A quantum dot of 19 unit cubes in three layers

Layer 1:
· · A B
C D E F
· · G ·
H · · ·

Layer 2:
· I · ·
J K L ·
M N O ·
P · · ·

Layer 3:
· · · ·
· Q · ·
· R S ·
· · · ·

Layers are stacked along z, with x to the right and y up the page. Bound the lowest eigenvalue λ of the continuum −∇² in the union of A to S, with ψ = 0 on its surface. Is the seven-point finite-difference eigenvalue a bound here?

Bounds are rounded outwards (lower ones down, upper ones up). Gaps come from the printed bounds.

Enlarging the dot lowers λ, so the enclosing 4×4×3 box gives λ ≥ π²(1/16 + 1/16 + 1/9) ≥ 2.330. The ball of the same volume 19, with a radius just under 1.6554, lies lower too (Faber–Krahn), so λ ≥ π²/1.6554² ≥ 3.601. Along a wall-to-wall chord of length ℓ, the kinetic energy is at least π²/ℓ² per unit probability. Summed over the axis-parallel chords through a point, 1/ℓ² is 1/9 + 1/9 + 1/9 = 1/3 in K; 1/16 + 1/9 + 1/4 = 61/144 in E; 1/9 + 1/9 + 1/4 = 17/36 in J, N and O; 1/9 + 1/4 + 1/4 = 11/18 in L; 1/4 + 1/4 + 1/4 = 3/4 in R; 1/16 + 1/9 + 1 = 169/144 in D; and no less in A, B, C, F, G, H, I, M, P, Q and S. So λ ≥ π²/3 ≥ 3.289.

A plane section, which costs at least its own lowest level (certified separately), can replace two of the chords. Each cube then pays for its section and for the chord normal to it.

normal | sections and their lower bounds | a cheapest cube | λ ≥
x | DIKNQR 4.31; AEGLOS 4.48; CHJMP 8.98; BF 12.33 | D: 4.31 + π²/16 | 4.92
y | CDEFJKLQ 3.21; GMNORS 4.47; AB, HP 12.33; I 19.73 | E: 3.21 + π²/9 | 4.30
z | IJKLMNOP 3.20; ABCDEFG 4.30; QRS 9.58; H 19.73 | K: 3.20 + π²/9 | 4.29

The inscribed 3×1×2 box CDEJKL gives λ ≤ 49π²/36 ≤ 13.44. A better trial state mixes the normalized ground states of four boxes, each extended by zero: u₁ on CDEJKL (3×1×2, level 13.44), u₂ on JKLMNO (3×2×1, level 13.44), u₃ on KNQR (1×2×2, level 14.81) and u₄ on NORS (2×1×2, level 14.81). Where they overlap, (∫uᵢuⱼ, ∫∇uᵢ·∇uⱼ) is (0.360, 2.18) for u₁u₂; (0.136, 0.151) for u₁u₃; (0.429, 2.60) for u₂u₃; (0.291, 1.77) for u₂u₄; (0.360, 2.67) for u₃u₄. These are rounded to the safe side, and ψ = 8u₁ + 10u₂ + 7u₃ + 4u₄ has ∫ψ² ≥ 405.332 and ∫|∇ψ|² ≤ 4187.642, so λ ≤ 10.34.

Hersch's method gives each shared face its own number p, and adds p∫ψ² over that face to the energy on one side and −p∫ψ² on the other, which changes nothing in total. Each cube then separates into intervals with these Robin coefficients at their ends (∞ at walls), and λ is at least the lowest cube's level. The table gives each interval's two coefficients and its ground state, with rounded constants and coordinates measured within the cube, and adds up the exact levels, each rounded down.

cube | x ends: ground state | y | z | level ≥
A | (∞, 1.5): sin(2.17x) | (−2.8, ∞): sinh(2.78(1−y)) | (∞, ∞): sin(πz) | 4.72 − 7.72 + 9.86 = 6.86
B | (−1.5, ∞): sinh(1.29(1−x)) | (−1.3, ∞): sinh(0.978(1−y)) | (∞, ∞): sin(πz) | −1.66 − 0.96 + 9.86 = 7.24
C | (∞, −0.8): sin(0.759x) | (∞, ∞): sin(πy) | (∞, −1.9): sinh(1.80z) | 0.57 + 9.86 − 3.24 = 7.19
D | (0.8, −0.7): sinh(0.668x + 1.2) | (∞, ∞): sin(πy) | (∞, −1.7): sinh(1.55z) | −0.45 + 9.86 − 2.42 = 6.99
E | (0.7, 2.7): sin(1.50(1−x) + 0.51) | (1.5, 2.8): sin(1.73(1−y) + 0.55) | (∞, −0.4): sin(1.26z) | 2.25 + 2.99 + 1.59 = 6.83
F | (−2.7, ∞): sinh(2.67(1−x)) | (∞, 1.3): sin(2.12y) | (∞, ∞): sin(πz) | −7.16 + 4.49 + 9.86 = 7.19
G | (∞, ∞): sin(πx) | (∞, −1.5): sinh(1.29y) | (∞, −1.4): sinh(1.14z) | 9.86 − 1.66 − 1.31 = 6.89
H | (∞, ∞): sin(πx) | (∞, ∞): sin(πy) | (∞, −3.5): sinh(3.49z) | 9.86 + 9.86 − 12.21 = 7.51
I | (∞, ∞): sin(πx) | (−3.5, ∞): sinh(3.49(1−y)) | (∞, ∞): sin(πz) | 9.86 − 12.21 + 9.86 = 7.51
J | (∞, −1.7): sinh(1.55x) | (1.1, ∞): sin(2.06(1−y)) | (1.9, ∞): sin(2.27(1−z)) | −2.42 + 4.24 + 5.14 = 6.96
K | (1.7, 0.7): cos(1.37x − 0.89) | (0.5, 3.5): sin(1.49(1−y) + 0.40) | (1.7, 2.1): cos(1.68z − 0.79) | 1.86 + 2.22 + 2.83 = 6.91
L | (−0.7, ∞): sin(0.921(1−x)) | (0.2, ∞): sin(1.69(1−y)) | (0.4, ∞): sin(1.79(1−z)) | 0.84 + 2.85 + 3.20 = 6.89
M | (∞, −1.6): sinh(1.43x) | (3, −1.1): sinh(0.936y + 0.32) | (∞, ∞): sin(πz) | −2.04 − 0.88 + 9.86 = 6.94
N | (1.6, 0): cos(1.01(1−x)) | (∞, −0.5): sin(1.17y) | (∞, 1.3): sin(2.12z) | 1.01 + 1.35 + 4.49 = 6.85
O | (0, ∞): cos(πx/2) | (∞, −0.2): sin(1.43y) | (1.4, 1.6): cos(1.54z − 0.74) | 2.46 + 2.05 + 2.37 = 6.88
P | (∞, ∞): sin(πx) | (∞, −3): sinh(2.98y) | (3.5, ∞): sin(2.52(1−z)) | 9.86 − 8.91 + 6.34 = 7.29
Q | (∞, ∞): sin(πx) | (−0.6, ∞): sin(1.05(1−y)) | (−2.1, ∞): sinh(2.03(1−z)) | 9.86 + 1.10 − 4.12 = 6.84
R | (∞, 1.3): sin(2.12x) | (∞, 0.6): sin(1.88y) | (−1.3, ∞): sinh(0.978(1−z)) | 4.49 + 3.53 − 0.96 = 7.06
S | (−1.3, ∞): sinh(0.978(1−x)) | (∞, ∞): sin(πy) | (−1.6, ∞): sinh(1.43(1−z)) | −0.96 + 9.86 − 2.04 = 6.86

Hence λ ≥ 6.83, set by E, which beats the planes' 4.92. Subdividing tightens this. Each row below uses the optimal p on its grid for the lower bound, and Rayleigh–Ritz with piecewise triquadratic functions for the upper one. Graded parts grow as 1:3:5 from both ends.

parts per side | numbers p | functions | lower | upper | gap/upper | time
1 | 26 | 53 | 6.92 | 8.53 | 19% | 10 ms
2 equal | 332 | 771 | 7.31 | 8.31 | 12% | 50 ms
4 equal | 3152 | 7847 | 7.70 | 8.21 | 6.2% | 0.6 s
4 graded | 3152 | 7847 | 7.83 | 8.17 | 4.2% | 0.7 s
6 graded | 11196 | 28523 | 7.97 | 8.15 | 2.2% | 7.1 s

On a box, the seven-point Laplacian always underestimates λ. On this region it gives, in floating point:

spacing | inner points | eigenvalue | verdict
1/2 | 53 | 8.95 | too high
1/3 | 272 | 8.80 | too high
1/4 | 771 | 8.64 | too high
1/6 | 3065 | 8.46 | too high
1/8 | 7847 | 8.37 | too high

So it is not a lower bound here.